The vertical singlet–triplet gap of carbazole, by partitioning

Carbazole, C₁₂H₉N, has the SMILES c1ccc2c(c1)[nH]c1ccccc12, whose order numbers its heavy atoms. It is held planar, with these (y, z) in Å and their images under y → −y: C1 (−3.43, 0.25), C2 (−3.05, −1.11), C3 (−1.70, −1.47), C4 (−0.72, −0.46), C5 (−1.13, 0.90), C6 (−2.48, 1.27), N7 (0, 1.70). Hydrogens lie on the outer bisectors, with C–H = 1.09 Å and N–H = 1.01 Å. Ĥ is the Coulomb Hamiltonian of 8 of its 14 valence π electrons (80 electrons in all are frozen) in 8 orbitals: π₄² π₅² π₆² π₇² of Hartree–Fock (RHF) in 6-31G, and the lowest 4 of the 6 virtual π combinations closest to the STO-3G space. Its rounded integrals define a finite-basis problem, not the continuum one. Energies are in mEh, with totals counted from E(RHF) = −513.945 Eh. The Fock levels are π₄ −380 (17% each on C13 and C4), π₅ −340 (14% each on C12 and C3), π₆ −281, π₇ −281, π₈ 181 (16% each on C1 and C10), π₉ 225 (15% each on C5 and C8), π₁₀ 267 (16% each on C5 and C8) and π₁₁ 287 (18% each on C1 and C10). Percentages are uncertified weights of orbitals on atoms and, below, of vectors in excitations i → a of the RHF determinant (only the largest are listed). The active orbitals are then relaxed to minimize the mean energy of the two states below (CASSCF), and keep their names.

Bound G = E(triplet) − E(singlet) between the lowest states of each spin in these orbitals (labels in C₂v), from growing sets of perturbatively selected configurations. Bounds are rounded outwards. Widths are taken from the printed bounds; other table entries, intermediate steps and diagnostics use unrounded values.

As an exception, the bounds on G come from the printed bounds on the two energies. The Ritz bound U is rounded up.

Each set starts from the heaviest configuration in its spin's lowest state, as found by an untimed diagonalization. The kept configurations give a Ritz bound U, with residual r. Replacing Ĥ's block among the others by anything smaller gives a lower bound, as a small Schur complement. Two choices are a flat floor q, and a scaled diagonal U + κ(D − U), with D each configuration's mean energy. The best q and κ are found from that whole block, and proved by Cholesky factorizations. For small r, the scaled bound is usually about U − e₂/κ, where e₂ = Σr²/(D − U) is the second-order correction.

The singlet (900 ¹A₁ states) starts from RHF's occupations. Its largest second-order terms are 6.33 (π₆ π₇ → π₈ π₉), 5.70 (π₄ π₇ → π₈ π₁₁) and 5.05 (π₅ π₆ → π₉ π₁₀). With a residual norm of 217.19 and q = 153, the flat bound is 76.88 − √(76.12² + 217.19²) ≈ −153.3.
kept | ms | U | ‖r‖ | q | flat bound | e₂ | κ | scaled bound | state that limits κ
1 | 220 | 0.8 | 217 | 153 | −153.3 | 73.5 | 0.40 | −122.8 | 9.4% π₇² → π₈²
5 | 220 | −10.4 | 204 | 154 | −153.2 | 63.1 | 0.43 | −120.0 | 40% π₆ → π₈
20 | 210 | −42.4 | 143 | 155 | −124.7 | 26.7 | 0.47 | −95.1 | 39% π₆ → π₈
74 | 210 | −65.2 | 80.5 | 171 | −107.9 | 5.63 | 0.54 | −77.4 | 34% π₆ → π₈
175 | 240 | −69.8 | 45.4 | 237 | −98.4 | 1.59 | 0.60 | −72.7 | 35% π₇ → π₉
407 | 460 | −71.24 | 20.8 | 258 | −72.86 | 0.298 | 0.66 | −71.73 | 47% π₇ → π₉
With 175 kept, the scaled bound is 1.1 under the uncertified −71.560, and the flat one 27. Plain U − e₂ is no bound: with 20 kept it gives −69.1, above that −71.560.

The triplet (1184 ³B₂ states) starts from π₇ → π₈. Left outside is a state that is 54% π₆ → π₉, too low for a useful κ. With a residual norm of 187.87 and q = 120, the flat bound is 145.98 − √(25.98² + 187.87²) ≈ −43.7.
kept | ms | U | ‖r‖ | q | flat bound | e₂ | κ | scaled bound | state that limits κ
1 | 250 | 172.0 | 188 | 120 | −43.7 | – | – | – | 54% π₆ → π₉
14 | 490 | 142.0 | 173 | 155 | −49.8 | 50.9 | 0.07 | −31.7 | 53% π₅ → π₈
23 | 470 | 121.8 | 155 | 296 | 22.8 | 33.2 | 0.36 | 45.7 | 9.6% π₆ π₇ → π₈ π₁₀
81 | 510 | 100.4 | 108 | 311 | 35.0 | 14.0 | 0.45 | 63.6 | 12% π₅ π₆ → π₈ π₁₀
222 | 490 | 88.6 | 67.7 | 341 | 65.6 | 4.43 | 0.49 | 78.1 | 15% π₅ π₆ → π₉²
533 | 930 | 84.1 | 29.4 | 507 | 81.7 | 0.678 | 0.65 | 82.9 | 5.5% π₅ π₆ π₇² → π₈² π₁₀²
With 222 kept, the scaled bound is 5.2 under the uncertified 83.281, and the flat one 18. Plain U − e₂ is no bound: with 14 kept it gives 91.1, above that 83.281. Ignoring the signs outside the kept 222, as Gershgorin's discs do, would cut κ from 0.49 to −0.69.

Factorizations show that no other symmetry of either spin in this space falls below its bound. Row by row, with the better lower bound, G lies in [−44.5, 294.8], [−21.3, 262.0], [88.1, 216.9], [128.8, 177.8], [147.9, 161.3] and [154.14, 155.83]. The last is [4.194, 4.241] eV, with a width of 1.1% of the uncertified |G| = 154.8 mEh. In this space the singlet is lower, as row 3 is the first to show.